Thermal correlation of the spin-½ XYZ model on the Lieb lattice with two types of bond at T = 40

The infinite Lieb lattice has sites A, B and C in each cell (x,y). With a bare letter meaning cell 0, the bonds of type 1 are the translates of A–B and A–B(−1,0); those of type 2 are the translates of A–C and A–C(0,−1). Each site has Pauli matrices X, Y, Z, and H is the sum of XᵢXⱼ + 2 YᵢYⱼ + 4 ZᵢZⱼ over bonds of type 1 and 2 XᵢXⱼ + 4 YᵢYⱼ + 8 ZᵢZⱼ over bonds of type 2. Bound ⟨Z₁Z₂⟩, where spin 1 is on A and spin 2 is on C, in any equilibrium state at temperature T = 40 that has all of H's symmetries.

Bounds are rounded outwards (lower ones down, upper ones up), unless marked "about". Gaps come from the printed numbers.

In equilibrium no local operator a can lower the free energy, which gives the energy–entropy balance ⟨a†[H,a]⟩/T ≥ ⟨a†a⟩ ln(⟨a†a⟩/⟨aa†⟩). The right side is convex, and so at least its tangent (1 + t)⟨a†a⟩ − c⟨aa†⟩ whenever c ≥ eᵗ.

Number the nearby sites 3 = B, 4 = B(−1,0), 5 = C(0,−1), 6 = A(0,1). Then [H, X₁] = −4iZ₁Y₃ + 8iY₁Z₃ − 4iZ₁Y₄ + 8iY₁Z₄ − 8iZ₁Y₂ + 16iY₁Z₂ − 8iZ₁Y₅ + 16iY₁Z₅ and [H, Z₁] = −2iY₁X₃ + 4iX₁Y₃ − 2iY₁X₄ + 4iX₁Y₄ − 4iY₁X₂ + 8iX₁Y₂ − 4iY₁X₅ + 8iX₁Y₅, and so on. Symmetry, with complex conjugation, reduces the averages needed below to m₁ = ⟨Z₁Z₂⟩, m₂ = ⟨X₁X₂⟩, m₃ = ⟨Y₁Y₂⟩, m₄ = ⟨Z₁Z₆⟩, m₅ = ⟨Y₁Y₃⟩ and m₆ = ⟨X₁X₃⟩. Each inequality is scaled to whole numbers.

For a lower bound:
a = −iY₂ − Z₁X₂ has ⟨a†a⟩ = 2 − 2m₁, ⟨aa†⟩ = 2 + 2m₁ and ⟨a†[H,a]⟩ = 32 − 64m₁ − 16m₂ − 24m₃ + 32m₄ − 8m₅ − 4m₆, and with t = 1, c = 11/4 gives 23 + 79m₁ − 4m₂ − 6m₃ + 8m₄ − 2m₅ − m₆ ≥ 0.
As no m exceeds 1 in size, m₁ ≥ −44/79, about −0.557.

For an upper bound:
a = −iY₂ + Z₁X₂ has ⟨a†a⟩ = 2 + 2m₁, ⟨aa†⟩ = 2 − 2m₁ and ⟨a†[H,a]⟩ = −32 − 64m₁ − 16m₂ − 8m₃ − 32m₄ − 8m₅ − 4m₆, and with t = 1/8, c = 17/15 gives −47 − 367m₁ − 24m₂ − 12m₃ − 48m₄ − 12m₅ − 6m₆ ≥ 0.
As no m exceeds 1 in size, m₁ ≤ 55/367, about 0.150.

Imposing this for every a on k connected sites, at 12 equally spaced t up to ±0.6875, with stationarity and positive density matrices on k + 1 sites, is a semidefinite program. Gaps are relative to the size of a 14-site cluster's uncertified −0.20.
k | shapes of k sites | unknown averages | m₁ ≥ | m₁ ≤ | gap | time
1 | 3 | 6 | −1.000 | 0.145 | 573% | 0.3 s
2 | 2 | 21 | −0.363 | −0.092 | 136% | 0.3 s
3 | 5 | 147 | −0.253 | −0.151 | 51% | 7 s

At k = 3, the range is [−1.000, 1.000] without the balance inequalities, [−0.713, −0.148] with only the negative t, [−0.253, −0.127] with only the positive t, and [−0.264, −0.150] with four t up to ±0.5625. Leaving out stationarity changes neither end by as much as 0.001. At other temperatures, with the t spaced to suit, it is [−0.053, −0.048] at T = 160, [−0.111, −0.090] at T = 80, [−0.611, −0.191] at T = 20 and [−0.918, −0.168] at T = 10.